Grand potential of free fermions on a two-dimensional net with coordination 4 and 5 at T = 1/2

The infinite net has sites A, B and C in each cell (r₁,r₂). The bonds are A–A(0,1), A–B, A–B(1,0), A–C(0,−1), B–C, B–C(1,0), C–C(0,1) and their translates, where a bare letter means cell 0. Spinless fermions hop with the one-particle matrix h, whose elements are −1 on every bond, with site energies 2 measured from the chemical potential. With Boltzmann's constant 1, bound W = 1 − T ln 2 − Ω, where Ω is the grand potential per site.

Bounds are rounded outwards (lower ones down, upper ones up), and the gaps between them come from the printed numbers.

Over h's eigenvalues ε, Ω = ⟨ε⟩/2 − T⟨ln 2cosh(ε/2T)⟩. So W is the mean of g(x) = (1/2) ln cosh(√x) over the spectrum of x = h². As a sum of T ln(1 + x/ν²) over Matsubara frequencies ν, g has derivatives of alternating sign. The largest absolute row sum of h is 7, so x ≤ 49.

Summing the squares in a row of hᵏ gives the diagonal of h²ᵏ.
At A and C, h²: 2² + 5×1² = 9; h⁴: 9² + 5×4² + 3² + 3×2² + 9×1² = 191; h⁶: 38² + 25² + 3×23² + 21² + 18² + 3×12² + 10×6² + 5² + 4×4² + 2×3² + 7×2² + 7×1² = 5355.
At B, h²: 2² + 4×1² = 8; h⁴: 8² + 4×4² + 4×2² + 8×1² = 152; h⁶: 32² + 2×23² + 2×21² + 4×12² + 8×6² + 2×5² + 4×4² + 2×3² + 6×2² + 8×1² = 3992.

For k = 0, 1, …, the moments mₖ = ⟨xᵏ⟩ begin 1, 26/3, 178, 14702/3, 156594, 16343666/3, 199806466, 7591330142. The means of (49 − x)xᵏ begin 121/3, 740/3, 11464/3, 250616/3, 6675652/3, 201420236/3.

A Gauss, Radau or Lobatto rule replaces the spectrum by a few weighted nodes with the same moments up to order K, fixing none, one or both ends of x's range as nodes. The others are the roots of a polynomial that is orthogonal under the weight which vanishes at those ends. The rule integrates a Hermite interpolant of g, whose remainder has one sign, so rules with a node at 0 give lower bounds and the others upper bounds.
K = 1: Lobatto gives (121/147) g(0) + (26/147) g(49), so W ≥ 0.557.
   Gauss gives g(26/3), so W ≤ 1.127.
K = 2: Radau gives (463/801) g(0) + (338/801) g(267/13), so W ≥ 0.809.
   Radau gives 0.9405 g(740/121) + 0.05948 g(49) ≈ 0.840 + 0.188, so W ≤ 1.028.
K = 3: Lobatto gives 0.4982 g(0) + 0.4752 g(2866/185) + 0.02664 g(49) ≈ 0 + 0.7706 + 0.0840, so W ≥ 0.854.
   Gauss, from the roots of 463x² − 15111x + 48548, gives 0.8011 g(3.613) + 0.1989 g(29.02) ≈ 0.493 + 0.467, so W ≤ 0.960.
K = 4: Radau, from the roots of 12137x² − 545433x + 4339348, gives 0.4085 g(0) + 0.4862 g(10.33) + 0.1053 g(34.61) ≈ 0 + 0.613 + 0.273, so W ≥ 0.886.
   Radau, from the roots of 34981x² − 910049x + 2251356, gives 0.7298 g(2.769) + 0.25599 g(23.247) + 0.01419 g(49) ≈ 0.3671 + 0.5284 + 0.0447, so W ≤ 0.941.
K = 5: Lobatto, from the roots of x² − 38.253x + 253.95, gives 0.3719 g(0) + 0.47919 g(8.549) + 0.14124 g(29.70) + 0.0076463 g(49) ≈ 0 + 0.535 + 0.336 + 0.024, so W ≥ 0.895.
   Gauss, from the roots of 1772648x³ − 98499521x² + 1248570625x − 1975187644, gives 0.6233 g(1.840) + 0.3090 g(16.09) + 0.06770 g(37.64) ≈ 0.227 + 0.513 + 0.184, so W ≤ 0.924.

Gaps are relative to the last row's midpoint, W ≈ 0.911, and some odd K are skipped.
K | W ≥ | W ≤ | gap/W
6 | 0.903 | 0.919 | 1.8%
7 | 0.9055 | 0.9143 | 0.97%
8 | 0.9081 | 0.9131 | 0.55%
10 | 0.9097 | 0.9114 | 0.19%
12 | 0.91024 | 0.91078 | 0.059%
14 | 0.91041 | 0.91061 | 0.022%
16 | 0.910475 | 0.910541 | 0.0072%
18 | 0.910495 | 0.910519 | 0.0026%
20 | 0.9105023 | 0.9105108 | 0.00093%
These rules and 20 exact moments took 0.2 s. The high-temperature series begins 13/6 − 89/12 + 7351/135 − 443683/840 ≈ −479.0, with growing terms. At K = 8, knowing only x ≤ 98 gives W ≤ 0.9138, and having no ceiling W ≤ 0.9143, which multiply the gap by 1.1 and 1.2.

Now reverse the hopping's sign on the bond A–B and its translates.
At A and C, h²: 2² + 5×1² = 9; h⁴: 9² + 5×4² + 2² + 10×1² = 175; h⁶: 38² + 3×21² + 19² + 17² + 12² + 10×6² + 3² + 8×2² + 9×1² = 3971.
At B, h²: 2² + 4×1² = 8; h⁴: 8² + 4×4² + 8×1² = 136; h⁶: 32² + 2×19² + 2×17² + 8×6² + 2×3² + 4×2² + 10×1² = 2656.
The moments become 1, 26/3, 162, 10598/3, 253238/3, 2148782, …, first differing at m₂. With the same K for both models, it takes K = 6 to prove that this raises Ω, by W ≤ 0.901 against the old bound, W ≥ 0.903.